Zero-range trimers of two identical ⁷Li bosons and one ¹⁷⁴Yb atom

Two identical ⁷Li bosons and one ¹⁷⁴Yb atom are at rest in the continuum, with orbital angular momentum L = 0. Units are such that ħ²/2m = 1 and 7/174. The ⁷Li–¹⁷⁴Yb and ⁷Li–⁷Li pairs have zero-range s-wave forces, which act only while the third particle's wave number q is below Λ = 1. The scattering length is a₁ = −30, −100, −3000, ∞, 5000, 200 or 10 for the first, with a₂ = −300. Enclose the trimers' energies E = −B.

Bounds and ranges are rounded outwards (lower ends down, upper ends up), with λ and each entry of Schur's maximum rounded up. Percentage excesses come from the printed bounds.

Counting levels. Below the dimer threshold, the number of levels under −B equals the number of eigenvalues above 1 of the Skorniakov–Ter-Martirosian kernel K(q, q′) on 0 < q < Λ (Birman–Schwinger). With k = ħ²/2m, a pair ij and its spectator l have kinetic energy κp² + νq², where κ = kᵢ + kⱼ and ν = kₗ + kᵢkⱼ/κ, and d(q) is the pair's inverse scattering amplitude. Passing a particle k from a pair κ to a pair κ′ contributes w/(π sin φ) times the Legendre function Q₀(z) = artanh(1/z), where sin φ = k/√(κκ′) and w counts the exchanges:
⁷Li–¹⁷⁴Yb has κ = 181/174 and ν = 188/181, so d₁(q) = √(0.9985q² + (174/181)B) − 1/a₁;
⁷Li–⁷Li has κ = 2 and ν = 47/87, so d₂(q) = √((47/174)q² + (1/2)B) − 1/a₂;
w = 1 and sin φ ≈ 0.03867 give K₁₁ ≈ 8.231 Q₀[((181/174)q² + (181/174)q′² + B)/((7/87)qq′)]/√(d₁(q) d₁(q′));
w = √2 and sin φ ≈ 0.6933 give K₁₂ ≈ 0.6493 Q₀[(2q² + (181/174)q′² + B)/(2qq′)]/√(d₁(q) d₂(q′)).
K is symmetric, and its other blocks vanish. These decimals are rounded, and everything is calculated from the unrounded κ, ν and sin φ.

Scale invariance. At B = 1/a = 0 and without the cut-off, each block multiplies q^(is − 1/2) by 2w sinh(φs)/[s sin 2φ cosh(πs/2)], with q measured in units of √κ. At s = 0 these form the matrix [1.0010, 2.1684; 2.1684, 0], whose top eigenvalue is at most λ = 2.726. It falls to 1 at s₀ ∈ [1.12140, 1.12141], so when every a is infinite there is an Efimov tower, with energy ratios tending to exp(2π/s₀) ≈ 271.2. Since Q₀ is positive and falls as B grows, Schur's test rules out levels below −B if d(q) ≥ λq√(ν/κ) for all q < Λ. Take a₁ = ∞. The worst q is Λ, so B ≤ max of κ(λΛ√(ν/κ) + 1/a)² − νΛ², that is of 6.68 and 3.46.

Sharper tests. A trace of K² or K⁴ below 1 also excludes levels. For two-sided bounds, K is interpolated at n Gauss points on each of about 6 panels (more at shallower depths). Analyticity bounds the error in the Hilbert–Schmidt norm by a δ ∝ 3⁻ⁿ, and no eigenvalue moves by more. For the lowest level:
test | B ≥ | B ≤ | its excess over the best lower bound | time
Schur's test | – | 6.68 | 11607% | <0.01 s
tr K² < 1 | – | 0.101 | 77% | 0.07 s
tr K⁴ < 1 | – | 0.0650 | 14% | 0.06 s
n = 7, δ ≈ 0.063 | 0.031 | 0.077 | 35% | 0.1 s
n = 10, δ ≈ 0.0023 | 0.0564 | 0.0577 | 1.1% | 0.1 s
n = 14, δ ≈ 2.9×10⁻⁵ | 0.057052 | 0.057069 | 0.015% | 0.1 s
n = 19, δ ≈ 1.2×10⁻⁷ | 0.05706041 | 0.05706059 | 0.00032% | 0.2 s
At that level K's largest eigenvalues in size are about 1.000, −0.630, 0.181, −0.122 and 0.036; all but the 1 are slack in the traces. The leading eigenvector is 61% ⁷Li–¹⁷⁴Yb and 39% ⁷Li–⁷Li. As the depth below threshold shrinks, the three highest eigenvalues rise (uncertified; the trace runs over all, unrounded):
depth | first | second | third | tr K²
6 | 0.0333 | 0.00011 | 5.8×10⁻⁷ | 0.001559
0.6 | 0.3361 | 0.0168 | 0.00112 | 0.1571
0.06 | 0.9860 | 0.1754 | 0.0340 | 1.404
0.006 | 1.523 | 0.4903 | 0.1536 | 3.629
0.0006 | 1.858 | 0.8274 | 0.3406 | 5.997
6×10⁻⁶ | 2.145 | 1.299 | 0.7222 | 9.714
6×10⁻⁸ | 2.195 | 1.453 | 0.9320 | 11.29

The spectrum, with n = 19 (14 for the last column) and up to five levels. Depths are measured from the threshold.
a₁ | threshold B | depths of the levels | any other is shallower than
−30 | 0 | [0.04837, 0.04838] | 1×10⁻⁹
−100 | 0 | [0.05436, 0.05437]; [2.943×10⁻⁵, 2.944×10⁻⁵] | 1×10⁻⁹
−3000 | 0 | [0.05696, 0.05697]; [0.0001515, 0.0001516] | 1×10⁻⁹
∞ | 0 | [0.05706, 0.05707]; [0.0001571, 0.0001572]; [1.278×10⁻⁹, 1.279×10⁻⁹] | 1×10⁻⁹
5000 | 4.161×10⁻⁸ | [0.05711, 0.05712]; [0.0001606, 0.0001607]; [5.591×10⁻⁸, 5.593×10⁻⁸] | 1×10⁻⁹
200 | 2.601×10⁻⁵ | [0.05841, 0.05842]; [0.0002291, 0.0002292] | 3×10⁻⁹
10 | 0.01040 | [0.07835, 0.07836] | 1×10⁻⁶
At a₁ = −30, −100 and −3000 the trimer is Borromean, as no pair binds.